Fermions at fillings 1/3, 1/2 and 3/4 of the lowest Landau level, with V₁ = 1, V₅ = 0.1 and V₇ = 0.1

Spin-polarized fermions on the infinite plane are confined to the lowest Landau level, with ν particles per flux quantum. A pair with relative angular momentum m costs Vₘ, with V₁ = 1, V₅ = 0.1 and V₇ = 0.1, and all others zero. We bound e, the least energy per particle, in this projected model.

Bounds are rounded outwards: lower ones down, and upper ones (the trial states' energies) up. Gaps and percentages come from the printed numbers.

The guiding centres Rⱼ have a structure factor s = ⟨|Σⱼ exp(ik·Rⱼ)|²⟩/N ≥ 0, averaged over angles and without the mean density's peak. Write x = k² and [f] = ∫s f exp(−x/2) dx. A particle has on average aₘ = 2ν − 2(−1)ᵐ + [Lₘ] ≥ 0 partners of relative angular momentum m, with Laguerre's Lₘ(x). The statistics make aₘ = 0 for even m. Pairs of holes can't be negative in number either, so aₘ ≥ 8 − 4/ν for odd m. With U = L₁ + 0.1L₅ + 0.1L₇ = 6/5 − (11/5)x + (31/20)x² − (3/4)x³ + (1/6)x⁴ − (11/600)x⁵ + (7/7200)x⁶ − (1/50400)x⁷, e = ½ΣVₘaₘ = 1.2ν + 1.2 + [U]/2. Since s ≥ 0, any W ≤ U has [W] ≤ [U]. A certificate is a W whose moment the constraints bound from below. Interval arithmetic proves each inequality for all x > 0.

Those are the pair constraints. For three-fermion operators O, ⟨O†O + OO†⟩ ≥ 0 gives matrix conditions on the same unknowns. T2 is for a pair with odd m and a hole with angular momentum j about it, up to some m + j. Its diagonal is aₘ/4 + [ψ] ≥ 1, where ψ = 2(i!/(i + l)!) xˡ Lᵢ⁽ˡ⁾(x)² exp(−x/2), i = min(m, j) and l = |m − j|. T1 is for three particles, up to some total angular momentum, and starts with 3a₁ + a₃ ≥ 16 − 16/(3ν).

ν = 1/3. No short certificate was found that gains much.

ν = 1/2. Use T2 for m = 1 and j = 4, with ψ = (1/12)x³(4 − x)² exp(−x/2). The optimum with pair constraints alone violates it, with a₁/4 + [ψ] = 0.521.
W = −0.32L₀ + 1.2175L₁ − 0.19L₂ + 0.36L₃ + 0.05L₄ − 0.06L₆ + 0.1L₇ + 0.55ψ = 1.1575 − 2.4575x + 2.39x²/2 − 2.86x³/6 + 2.65x⁴/24 − 1.74x⁵/120 + 0.64x⁶/720 − 0.1x⁷/5040 + 0.55ψ ≤ U

x | 0.5 | 1 | 2.4 | 5 | 7 | 10 | 18.9
U | 0.404 | −0.051 | −1.274 | −4.284 | −5.421 | −8.657 | −276
W | 0.229 | −0.235 | −1.289 | −4.331 | −7.068 | −24.82 | −288

So [W] = −3.0825 + 0.1a₇ + 0.55(a₁/4 + [ψ] − 1) + 0.36(3a₁ + a₃ − 16/3), and e ≥ 1.8 − 1.54125 = 0.25875.

ν = 3/4. Take W = U.

So [W] = −1 + (a₁ − 8/3) + 0.1(a₅ − 8/3) + 0.1(a₇ − 8/3), and e ≥ 2.1 − 0.5 = 1.6.

Upper bounds come from Hartree–Fock states. Uniform occupation gives 2νΣVₘ, and each density wave adds its direct energy less its exchange. Laughlin's 1/p state has aₘ = 0 for m < p, so its energy is at most the largest that the constraints then allow. Each crystal starts as named and is iterated towards self-consistency, which changes its pattern where marked. Five crystals that converged poorly, and two with nearly the same aₘ as others, are left out.

State | ν = 1/3 | ν = 1/2 | ν = 3/4
uniform occupation | 0.800 | 1.200 | 1.800
stripes | 0.381 (period 3.4) | 0.829 (period 3.4) | 1.675 (period 3.5)
triangular Wigner crystal | 0.322 | 0.762 | 1.664 (of holes)
Laughlin fluid | 0.271 (1/3) | – | –
triangular crystal of 2-particle bubbles | – | 0.933 (partly rearranged) | 1.656 (of holes, relaxed to a honeycomb)
domains of Laughlin's 1/3 and 2/3 | – | 0.981 | –

Optimized lower bounds follow, first from the pair constraints up to a given m, and last with one group of them left out.

Constraints | ν = 1/3 | ν = 1/2 | ν = 3/4 | Time
m ≤ 7 | 0 | 0.144 | 1.600 | 0.03 s
m ≤ 11 | 0 | 0.146 | 1.600 | 0.04 s
m ≤ 15 | 0 | 0.148 | 1.600 | 0.05 s
m ≤ 19 | 0 | 0.151 | 1.600 | 0.08 s
pairs and T1 to 15 | 0 | 0.364 | 1.600 | 0.2 s
pairs and T2 to 4 | 0 | 0.154 | 1.600 | 0.09 s
pairs and T2 to 10 | 0.006 | 0.474 | 1.600 | 0.3 s
pairs and T1 to 15 and T2 to 16 | 0.012 | 0.504 | 1.600 | 1 s
m ≤ 19 without aₘ ≥ 0 | −0.609 | 0.143 | 1.599 | –
m ≤ 19 without hole pairs | – | – | 1.271 | –

With gaps relative to the best trial energy:
At ν = 1/3, 0.012 ≤ e ≤ 0.271 (96%); T1 and T2 close 4.4% of the gap that pairs leave.
At ν = 1/2, 0.504 ≤ e ≤ 0.762 (34%); T1 and T2 close 58% of the gap that pairs leave.
At ν = 3/4, 1.600 ≤ e ≤ 1.656 (3.4%); T1 and T2 add nothing visible to the pair constraints.

The first amplitudes at the relaxations' optima are uncertified. They're left out for ν = 1/3.

m | 1 | 3 | 5 | 7
ν = 1/2: aₘ with pair constraints | 0.17 | 4.70 | 1.28 | 0.03
with T1 and T2 | 0.73 | 3.29 | 1.80 | 0.95
in the best trial state | 1.17 | 2.58 | 1.99 | 1.50
ν = 3/4: aₘ with pair constraints | 2.67 | 3.49 | 2.67 | 2.67
in the best trial state | 2.72 | 3.02 | 3.05 | 2.88